Bazley's matrices for the lowest Pᵉ state of two particles of masses 2 and 1 around a charge 2

In the continuum, with a fixed nucleus, in units of 1/2 bohr and 4 hartree,
H = p₁²/4 + p₂²/2 − 1/r₁ − 1/r₂ + 1/(2r₁₂).
Bound E, the bottom of the spectrum with L = 1 and even parity.

Final and intermediate bounds are rounded outwards (lower ones down, upper ones up), with their coefficients rounded in the safe direction. Gaps come from the printed bounds.

1. No repulsion. The lowest Pᵉ levels Eₖ are −3/8 (2p2p), −11/36 (2p3p), −9/32 (2p4p) and −27/100 (2p5p), with the continuum at −1/4, so E ≥ −0.375. The radial functions, before normalizing, are
2p of particle 1: r·e^(−r); 2p of particle 2: r·e^(−r/2); 3p of particle 2: (6r − r²)e^(−r/3); 4p of particle 2: (80r − 20r² + r³)e^(−r/4).

2. The matrix B of r₁₂. With x < y the two radii, r₁₂'s Legendre series contains (x²/(3y) + y)P₀ and (x⁴/(7y³) − x²/(3y))P₂. Call the radial integrals Dₖ. For example, particle 1's 2p cloud, spherically averaged, lies at a mean distance r + 5/(2r) − (5/(2r) + 5/2 + r + r²/6)e^(−2r) from a point at radius r.
B₁₁ = D₀ − D₂/5 = 2755/486, with D₀ ≈ 5.59785, D₂ = −775/2187
B₁₂ = D₀ − D₂/5 ≈ −1.62386, with D₀ ≈ −1.63089, D₂ ≈ −0.03513
B₂₂ = D₀ − D₂/5 ≈ 12.8109, with D₀ ≈ 12.7694, D₂ ≈ −0.2077
B₁₃ = D₀ − D₂/5 ≈ −0.660479, with D₀ ≈ −0.663349, D₂ ≈ −0.014351
B₂₃ = D₀ − D₂/5 ≈ −3.67344, with D₀ ≈ −3.68192, D₂ ≈ −0.04240
B₃₃ = D₀ − D₂/5 ≈ 23.1783, with D₀ ≈ 23.1527, D₂ ≈ −0.1281

3. Projecting the repulsion. On any span of these states, 1/(2r₁₂) ≥ B⁻¹/2 by Cauchy–Schwarz, while states outside it keep at least the next bare level. With 2p2p alone, B₁₁ ≤ 5.6688 gives E ≥ min(−3/8 + 1/(2·5.6688), −11/36) = −11/36 ≥ −0.30556.
For more states, let M = 2B + diag(1/(Eₖ − e)). By Sylvester's law of inertia, the projected operator has as many levels below e as there are Eₖ < e, less the number of M's negative pivots. Each M below comes from the rounded B, and its pivots have the same signs with the exact B.
With 2p3p added, at e = −0.28908, above two bare levels, M ≈ [−0.30129, −3.24772; −3.24772, −35.0742] has pivots −0.30, −0.066. So E ≥ −0.28908.
With 2p4p added, at e = −0.28907, above two bare levels, M ≈ [−0.29993, −3.24772, −1.320958; −3.24772, −35.0374, −7.34688; −1.320958, −7.34688, 174.2338] has pivots −0.30, 0.13, −193. So E ≥ −0.28907.

4. A trial state. Couple the orbitals r·e^(−10r) (p) and r·e^(−3r) (p), which have ⟨p²⟩ = 100 and 9, and ⟨1/r⟩ = 5 and 3/2.
The first has the potential 1/r − (1/r + 15 + 100r + 1000r²/3)e^(−20r), which over the second's radial density 324r⁴e^(−6r) gives F⁰ ≈ 3/2 − 0.0042541 − 0.0098170 − 0.0125860 − 0.0096815 = 1.4636614. Slater's other integral is F² ≈ 0.3431555, and 1/r₁₂ gives F⁰ − F²/5 ≈ 1.3950303.
Multiplying the exponents by t gives ⟨H⟩ ≤ 29.5t² − 5.802484t, whose minimum at t ≈ 0.09835 proves E ≤ −0.28532.

Result: −0.28907 ≤ E ≤ −0.28532. Relative to the trial energy's rise above step 1, 0.08968, the gaps are 22.6% (one state), 4.2% (two states) and 4.2% (three states). Removing the outer particle within this sector takes between 0.141 and 0.157 hartrees.

Second case. With a fixed nucleus, in units of 1/3 bohr and 9 hartree,
H = p₁²/4 + p₂²/2 − 1/r₁ − 1/r₂ + 1/(3r₁₂).

1. No repulsion. As in the last case.

2. The matrix B of r₁₂. As in the last case.

3. Projecting the repulsion. On any span of these states, 1/(3r₁₂) ≥ B⁻¹/3 by Cauchy–Schwarz, while states outside it keep at least the next bare level. With 2p2p alone, B₁₁ ≤ 5.6688 gives E ≥ min(−3/8 + 1/(3·5.6688), −11/36) ≥ −0.31620.
For more states, let M = 3B + diag(1/(Eₖ − e)).
With 2p3p added, at e = −0.31561, above one bare level, M ≈ [0.16832, −4.87158; −4.87158, 137.8912] has pivots 0.17, −3.10. So E ≥ −0.31561.
With 2p4p added, at e = −0.31541, above one bare level, M ≈ [0.22483, −4.87158, −1.981437; −4.87158, 139.9098, −11.02032; −1.981437, −11.02032, 98.8089] has pivots 0.22, 34.4, −3.39. So E ≥ −0.31541.
Likewise, at e = −0.27754, above three bare levels, M ≈ [6.74555, −4.87158, −1.981437; −4.87158, 2.7382, −11.02032; −1.981437, −11.02032, −200.0069] has pivots 6.75, −0.78, −1.83, so the second Pᵉ level is at least −0.27754.

4. A trial state. Couple the orbitals r·e^(−8r) (p) and r·e^(−3r) (p), which have ⟨p²⟩ = 64 and 9, and ⟨1/r⟩ = 4 and 3/2.
The first has the potential 1/r − (1/r + 12 + 64r + 512r²/3)e^(−16r), which over the second's radial density 324r⁴e^(−6r) gives F⁰ ≈ 3/2 − 0.008299 − 0.018106 − 0.021947 − 0.015961 = 1.435687. Slater's other integral is F² ≈ 0.427407, and 1/r₁₂ gives F⁰ − F²/5 ≈ 1.350206.
Multiplying the exponents by t gives ⟨H⟩ ≤ 20.5t² − 5.049931t, whose minimum at t ≈ 0.1232 proves E ≤ −0.31099.

Result: −0.31541 ≤ E ≤ −0.31099. Relative to the trial energy's rise above step 1, 0.06401, the gaps are 8.1% (one state), 7.2% (two states) and 6.9% (three states). Removing the outer particle within this sector takes between 0.548 and 0.589 hartrees.

Third case. With a fixed nucleus, in units of 1/4 bohr and 16 hartree,
H = p₁²/4 + p₂²/2 − 1/r₁ − 1/r₂ + 1/(4r₁₂).

1. No repulsion. As in the last case.

2. The matrix B of r₁₂. As in the last case.

3. Projecting the repulsion. On any span of these states, 1/(4r₁₂) ≥ B⁻¹/4 by Cauchy–Schwarz, while states outside it keep at least the next bare level. With 2p2p alone, B₁₁ ≤ 5.6688 gives E ≥ min(−3/8 + 1/(4·5.6688), −11/36) ≥ −0.33090.
For more states, let M = 4B + diag(1/(Eₖ − e)).
With 2p3p added, at e = −0.33000, above one bare level, M ≈ [0.45267, −6.49544; −6.49544, 92.1527] has pivots 0.45, −1.05. So E ≥ −0.33000.
With 2p4p added, at e = −0.32975, above one bare level, M ≈ [0.57545, −6.49544, −2.641916; −6.49544, 92.5754, −14.69376; −2.641916, −14.69376, 113.3318] has pivots 0.58, 19.3, −1.69. So E ≥ −0.32975.
Likewise, at e = −0.28429, above two bare levels, M ≈ [11.65075, −6.49544, −2.641916; −6.49544, 4.2192, −14.69376; −2.641916, −14.69376, 421.6606] has pivots 11.7, 0.60, −16.1, so the second Pᵉ level is at least −0.28429.

4. A trial state. Couple the orbitals r·e^(−7r) (p) and r·e^(−3r) (p), which have ⟨p²⟩ = 49 and 9, and ⟨1/r⟩ = 7/2 and 3/2.
The first has the potential 1/r − (1/r + 21/2 + 49r + 343r²/3)e^(−14r), which over the second's radial density 324r⁴e^(−6r) gives F⁰ ≈ 3/2 − 0.01215 − 0.025515 − 0.0297675 − 0.0208372 ≈ 1.411730. Slater's other integral is F² = 0.47462625, and 1/r₁₂ gives F⁰ − F²/5 = 1.316805.
Multiplying the exponents by t gives ⟨H⟩ ≤ 16.75t² − 4.670798t, whose minimum at t ≈ 0.1394 proves E ≤ −0.32561.

Result: −0.32975 ≤ E ≤ −0.32561. Relative to the trial energy's rise above step 1, 0.04939, the gaps are 10.7% (one state), 8.9% (two states) and 8.4% (three states). Removing the outer particle within this sector takes between 1.209 and 1.276 hartrees.